A ladder of bounds on the lowest ¹A′, ³A′ and ³A″ levels of BeH₂⁴⁺ (triangle with sides R and 3R/2 at 90°, R = 1.25 bohr)

Two electrons move in the continuum around fixed nuclei: H(1) is a distance R from H(2) and Be is 3R/2 from it, at an angle of 90°, where R = 1.25. In atomic units Ĥ = h₁ + h₂ + 1/r₁₂, with h = −∇²/2 − 1/r_H(1) − 1/r_H(2) − 4/r_Be. Energies omit the nuclear repulsion, 1/1.25 + 4/1.875 + 4/2.2535 ≈ 4.708. The point group is Cs, with H(1) at (1.63, 0, 0), H(2) at (0.83, −0.96, 0) and Be at (−0.61, 0.24, 0). In each of the sectors ¹A′ (totally symmetric), ³A′ and ³A″ (transforming like z), the levels are E₀ ≤ E₁ ≤ …, with each multiplet counted once. Enclose E₀.

Bounds are rounded outwards (lower ones and ρ down, upper ones up). Percentage gaps come from the printed numbers.

The simplest bound unites the centres. With the hydrogen-like g_A = −∇²/2 − 6/r_A, h = (1/6)g_H(1) + (1/6)g_H(2) + (2/3)g_Be, so dropping the repulsion and filling each g's shells gives at least −36 for singlets (1s²) and −22.5 for triplets (1s 2s). The states of h below −1.59 are counted by the eigenvalues above 1 of its Birman–Schwinger kernel. Expanding that in 1518 Sturmians, with a bound on the rest, shows that eigenvalue number 12 is at most 0.969, so there are only 11: 8×a′ + 3×a″. Gaussian orbitals |i⟩ approximate those, and 11×a′ + 4×a″ more, marked °, allow for correlation. Bounds on their residuals prove h ≥ Σ eᵢ|i⟩⟨i| − 1.59(1 − P), where P projects on all 26. These are the main ones used below, with their radius about the centre of charge, their mean inverse distance from each kind of centre (which shows where they sit) and their e:

orbital | √⟨r²⟩ | ⟨1/r_H(1)⟩ | ⟨1/r_H(2)⟩ | ⟨1/r_Be⟩ | e
1a′ | 0.782 | 0.45 | 0.54 | 4.00 | −8.981
2a′ | 1.27 | 0.86 | 1.11 | 0.82 | −3.603
3a′ | 1.41 | 0.50 | 0.56 | 0.98 | −2.968
1a″ | 1.40 | 0.45 | 0.52 | 1.01 | −2.927
4a′ | 1.8 | 0.34 | 0.39 | 1.04 | −2.718
5a′ | 1.7 | 0.97 | 0.81 | 0.78 | −2.456
2a″ | 2.1 | 0.56 | 0.60 | 0.55 | −1.887
3a″ | 2.3 | 0.40 | 0.44 | 0.51 | −1.641
4a″° | 2.0 | 0.41 | 0.49 | 0.75 | −1.427

¹A′ has 19·20/2 (a′⊗a′) + 7·8/2 (a″⊗a″) = 218 configurations. ³A′ has 19·18/2 (a′⊗a′) + 7·6/2 (a″⊗a″) = 192 configurations. ³A″ has 19·7 (a′⊗a″) = 133 configurations. Without repulsion a configuration has its bare energy, the sum of its e. A state with an electron outside P is only known to lie above −8.981 − 1.59 = −10.571, a ceiling on every bound from these orbitals. Bazley's projection restores part of the repulsion: by Cauchy–Schwarz, 1/r₁₂ is at least the operator that is (Q r₁₂ Q)⁻¹ on a set Q of configurations and 0 elsewhere, so that replacement lowers every level.

Alone in Q, a configuration is lifted by 1/⟨r₁₂⟩, which is less than its true ⟨1/r₁₂⟩, while the others stay at their bare energies. The lowest few are:

sector | configuration | bare | ⟨r₁₂⟩ | bare + 1/⟨r₁₂⟩ | ⟨1/r₁₂⟩
¹A′ | (1a′)² | −8.981 − 8.981 = −17.962 | 0.5473 | −16.13 | 2.50
¹A′ | 1a′ 2a′ | −8.981 − 3.603 = −12.584 | 1.606 | −11.96 | 0.816
¹A′ | 1a′ 3a′ | −8.981 − 2.968 = −11.949 | 1.301 | −11.18 | 1.02
¹A′ | 1a′ 4a′ | −8.981 − 2.718 = −11.699 | 1.377 | −10.97 | 1.01
³A′ | 1a′ 2a′ | −8.981 − 3.603 = −12.584 | 1.639 | −11.97 | 0.721
³A′ | 1a′ 3a′ | −8.981 − 2.968 = −11.949 | 1.366 | −11.22 | 0.890
³A′ | 1a′ 4a′ | −8.981 − 2.718 = −11.699 | 1.420 | −10.99 | 0.843
³A′ | 1a′ 5a′ | −8.981 − 2.456 = −11.437 | 1.972 | −10.93 | 0.667
³A″ | 1a′ 1a″ | −8.981 − 2.927 = −11.908 | 1.320 | −11.15 | 0.915
³A″ | 1a′ 2a″ | −8.981 − 1.887 = −10.868 | 2.265 | −10.43 | 0.535
³A″ | 1a′ 3a″ | −8.981 − 1.641 = −10.622 | 2.277 | −10.18 | 0.508
³A″ | 1a′ 4a″° | −8.981 − 1.427 = −10.408 | 1.770 | −9.84 | 0.713

With Q made of all configurations of the lowest orbitals (16 s in all), each sector's first two levels are bounded as follows:

orbitals | size of Q in ¹A′ | E₀ ≥ | E₁ ≥ | size of Q in ³A′ | E₀ ≥ | E₁ ≥ | size of Q in ³A″ | E₀ ≥ | E₁ ≥
1 | 1 | −16.135 | −12.584 | 0 | −12.584 | −11.949 | 0 | −11.908 | −10.868
2 | 3 | −16.121 | −11.952 | 1 | −11.974 | −11.949 | 0 | −11.908 | −10.868
3 | 6 | −16.119 | −11.951 | 3 | −11.974 | −11.699 | 0 | −11.908 | −10.868
4 | 7 | −16.117 | −11.951 | 3 | −11.974 | −11.699 | 3 | −11.150 | −10.868
6 | 16 | −16.072 | −11.921 | 10 | −11.949 | −11.213 | 5 | −11.146 | −10.868
11 | 42 | −16.067 | −11.914 | 31 | −11.943 | −11.206 | 24 | −11.137 | ceiling
18 | 106 | −16.015 | −11.900 | 88 | −11.933 | −11.175 | 65 | −11.103 | ceiling
26 | 218 | −15.781 | −11.876 | 192 | −11.919 | −11.151 | 133 | −11.074 | ceiling

For a normalized ψ of K symmetrized correlated Gaussians, λ = ⟨Ĥ⟩ is an upper bound and r = (Ĥ − λ)ψ is the residual. If λ < ρ ≤ E₁, then (Ĥ − E₀)(Ĥ − ρ) ≥ 0, which gives Temple's E₀ ≥ λ − ‖r‖²/(ρ − λ). Even with half its kinetic energy, h is certified to stay above −18.5. So with T the electrons' kinetic energy and any s > 0, Ĥ + c ≥ (T + s)/2 for c = 37 + s/2. Dividing the product by Ĥ + c discounts the residual's short wavelengths, and gives the weighted bound E₀ ≥ λ − μ(ρ + c)/(ρ − λ) for a certified μ ≥ 2⟨r|(T + s)⁻¹|r⟩. Both norms are rounded up far enough to cover the rounding of λ.

¹A′ has ρ = −11.876, s = 10 and c = 42:

K | λ | ‖r‖² | μ | Temple's bound | weighted bound | seconds
2 | −15.277 | 119 | 0.710 | −50.3 | −21.566 | 0.1
4 | −15.538 | 74.9 | 0.176 | −36.0 | −16.986 | 0.2
8 | −15.606 | 39.5 | 0.0235 | −26.2 | −15.796 | 0.4
16 | −15.6149 | 13.5 | 0.00260 | −19.23 | −15.6359 | 0.9
32 | −15.61592 | 4.99 | 0.000240 | −16.96 | −15.61786 | 2.2
64 | −15.616014 | 2.12 | 1.80×10⁻⁵ | −16.183 | −15.616159 | 5.2
128 | −15.6160199 | 1.21 | 2.02×10⁻⁶ | −15.940 | −15.6160362 | 14

In the last row ρ − λ = 3.7400199, so the weighted bound subtracts 2.02×10⁻⁶·30.124/3.7400199 ≤ 0.0000163.

³A′ has ρ = −11.151, s = 10 and c = 42:

K | λ | ‖r‖² | μ | Temple's bound | weighted bound | seconds
4 | −11.808 | 35.8 | 0.0871 | −66.3 | −15.898 | 0.2
8 | −11.869 | 25.0 | 0.0466 | −46.7 | −13.872 | 0.4
16 | −11.900 | 14.5 | 0.0203 | −31.3 | −12.737 | 0.9
32 | −11.9108 | 9.68 | 0.00402 | −24.7 | −12.0741 | 2.3
64 | −11.9128 | 4.84 | 0.000458 | −18.27 | −11.9314 | 5.2
128 | −11.91307 | 2.05 | 7.13×10⁻⁵ | −14.61 | −11.91596 | 15
256 | −11.913094 | 1.10 | 1.21×10⁻⁵ | −13.36 | −11.913584 | 47

In the last row ρ − λ = 0.762094, so the weighted bound subtracts 1.21×10⁻⁵·30.849/0.762094 ≤ 0.000490.

³A″ has ρ = −10.571, s = 10 and c = 42:

K | λ | ‖r‖² | μ | Temple's bound | weighted bound | seconds
4 | −10.971 | 52.0 | 0.153 | −141.0 | −22.993 | 0.2
8 | −11.042 | 28.4 | 0.0275 | −71.4 | −12.878 | 0.5
16 | −11.060 | 12.7 | 0.00530 | −37.1 | −11.401 | 1.2
32 | −11.0627 | 6.67 | 0.00104 | −24.7 | −11.1292 | 2.9
64 | −11.0631 | 2.81 | 0.000209 | −16.78 | −11.0765 | 7.2
128 | −11.06324 | 1.25 | 5.41×10⁻⁵ | −13.61 | −11.06670 | 20
256 | −11.063257 | 1.12 | 1.46×10⁻⁵ | −13.34 | −11.064190 | 77

In the last row ρ − λ = 0.492257, so the weighted bound subtracts 1.46×10⁻⁵·31.429/0.492257 ≤ 0.000933.

Here are the lower bounds together. In brackets is each one's gap to the best upper bound, relative to the ionization energy (the ion's ground energy, from a separate trial function, less this level's upper bound: −8.979 + 15.616 = 6.637 for ¹A′, −8.979 + 11.913 = 2.934 for ³A′, −8.979 + 11.063 = 2.084 for ³A″).

method | ¹A′ | ³A′ | ³A″
united centres | −36 (307%) | −22.5 (361%) | −22.5 (549%)
bare | −17.962 (35%) | −12.584 (23%) | −11.908 (41%)
Bazley, one configuration | −16.135 (7.8%) | −11.974 (2.1%) | −11.151 (4.2%)
Bazley, 26 orbitals | −15.781 (2.5%) | −11.919 (0.20%) | −11.074 (0.52%)
Temple | −15.940 (4.9%) | −13.36 (49%) | −13.34 (109%)
weighted | −15.6160362 (0.00025%) | −11.913584 (0.017%) | −11.064190 (0.045%)
E₀ ∈ | [−15.6160362, −15.6160199] | [−11.913584, −11.913094] | [−11.064190, −11.063257]

³A′ − ¹A′ is in [3.7024359, 3.7029422], and the first row whose bound on ³A′ proves that order is "bare". ³A″ − ¹A′ is in [4.5518299, 4.5527792], and the first row whose bound on ³A″ proves that order is "bare". Adding at least 4.708 for the centres puts ¹A′ above −10.909, at least 2.688 above separated ground-state Be²⁺ + H⁺ + H⁺ (at most −(4 − 5/16)² ≤ −13.597, by a screened 1s² trial function). Adding at least 4.708 for the centres puts ³A′ above −7.206, at least 1.294 above separated ground-state Be³⁺ + H + H⁺ (−8 − 1/2 = −8.5). The lowest triplet is ³A′, as the same methods give ³A″ ≥ −11.064190. The last trial functions have these means, which are not bounds (Σ runs over the electrons, and equivalent centres are averaged):

state | kinetic energy | r₁₂ | 1/r₁₂ | Σ1/r_H(1) | Σ1/r_H(2) | Σ1/r_Be
¹A′ | 13.635 | 0.620 | 2.188 | 0.893 | 1.075 | 7.368
³A′ | 9.263 | 1.85 | 0.621 | 1.406 | 1.705 | 4.672
³A″ | 9.332 | 1.58 | 0.767 | 0.904 | 1.065 | 4.798